Two atoms in a one-dimensional trap with a point barrier

Atoms A and B of masses 1 and 2 move on a continuous line, each in a harmonic trap with ħ = ω = 1, at whose centre sits a fixed point barrier C. Pairs repel by gδ(x − x′), with g(AB) = 10, g(AC) = 1 and g(BC) = 2. E is the lowest level of odd parity.

Bounds are rounded outwards (lower ones down, upper ones up). Gaps come from the printed numbers.

In mass-scaled coordinates this is a plane oscillator, where a pair of reduced mass μ makes a δ line of strength γ = g√μ: 10√(2/3) = 8.1650 for AB, 1√1 = 1.0000 for AC and 2√2 = 2.8284 for BC. Each ordering fills a wedge of angle φ, with cos²φ = (2/3) × 1/1² = 2/3 (35.264°) for BAC, cos²φ = (2/3) × 2/2² = 1/3 (54.736°) for ABC and φ = 90° for ACB. Free levels are 2, 2, 4, 4, 4, 4, 6, 6, …, and hard cores on all three pairs give 1 + 180°/90.000° in ACB, so 2 ≤ E ≤ 3.

In the free states with (1, 0) and (0, 1) quanta along and across AB, √π V = 8.1650 × [[1, 0], [0, 0]] + 1.0000 × [[2/3, 0.4714], [0.4714, 1/3]] + 2.8284 × [[1/3, −0.4714], [−0.4714, 2/3]] ≈ [[9.774, −0.862], [−0.862, 2.219]], with eigenvalues 2.122 and 9.871, so first order estimates 2 + 2.122/√π = 3.197, beyond even the hard-core value.

Weinstein weakens each line by letting it act on only n Hermite modes. With G their free resolvent, each negative eigenvalue of 1/γ + G(ε) is a level lifted above ε. Take ε = 2.54 and the mode x exp(−x²/2), which leaves 1.04 for the motion across. On one line G = Γ(−0.27)/2Γ(0.23) = −0.5860. Between lines whose directions differ by θ, √π G = Σⱼ C(2j, j) 4⁻ʲ cos²ʲ⁻¹θ (cos²θ − 2j sin²θ)/(2j + 2 − ε):
AB and AC, θ = 35.264°: √(2/3) × [−1/0.54 − (1/6)/3.46 − (5/27)/5.46 − (35/216)/7.46 + …], so the whole series gives G = −0.9181
AB and BC, θ = 54.736°: √(1/3) × [−1/0.54 − (1/2)/1.46 − (7/24)/3.46 − (55/432)/5.46 − (175/3456)/7.46 + …], so G = −0.7530
AC and BC, θ = 180° − 90.000°: G = 0 at a right angle.
On AB, AC and BC, 1/γ + G = [[0.1225 − 0.5860, −0.9181, −0.7530], [−0.9181, 1.0000 − 0.5860, 0], [−0.7530, 0, 0.3536 − 0.5860]], with eigenvalues −1.41, −0.0036 and 1.13. Of two free levels under 2.54, none can stay, so E ≥ 2.54. At 2.59, [[−0.366, −0.846, −0.706], [−0.846, 0.511, 0], [−0.706, 0, −0.135]] lifts one of two, too few.

Rayleigh–Ritz with polynomials in each wedge's polar coordinates gives upper bounds. Gaps are relative to the shift from 2, about 0.544.
n | trial functions | lower | upper | gap | time
1 | 6 | 2.54 | 2.65 | 20% | 0.11 s
2 | 18 | 2.5434 | 2.5474 | 0.74% | 0.11 s
4 | 60 | 2.54392 | 2.54410 | 0.033% | 0.11 s
8 | 126 | 2.544037 | 2.544075 | 0.0070% | 0.17 s
16 | 270 | 2.5440644 | 2.5440728 | 0.0015% | 0.37 s
32 | 432 | 2.5440708 | 2.5440727 | 0.00035% | 0.98 s
So 2.5440708 ≤ E ≤ 2.5440727. Eight modes give 2.392 without AB (whose trial ⟨V⟩ is 0.004), 2.306 without AC (whose trial ⟨V⟩ is 0.135) and 2.101 without BC (whose trial ⟨V⟩ is 0.113).

The same methods enclose the other low levels of this symmetry.
level | free | bounds (lower at n = 8) | all cores hard
second | 2 | [3.696329, 3.696411] | 1 + 180°/54.736° ≈ 4.289 in ABC
third | 4 | [4.288847, 4.288857] | 3 + 180°/90.000° ≈ 5.000 in ACB
fourth | 4 | [4.500789, 4.500883] | 1 + 360°/90.000° ≈ 5.000 in ACB
fifth | 4 | [5.170958, 5.170960] | 1 + 180°/35.264° ≈ 6.104 in BAC
sixth | 4 | [5.60859, 5.60898] | 3 + 180°/54.736° ≈ 6.289 in ABC

Scaling all couplings:
g(AB), g(AC), g(BC) | lower at n = 16 | upper
1, 0.1, 0.2 | 2.1065894 | 2.1065896
5, 0.5, 1 | 2.3722736 | 2.3722767
20, 2, 4 | 2.708734 | 2.708748
100, 10, 20 | 2.9275383 | 2.9275453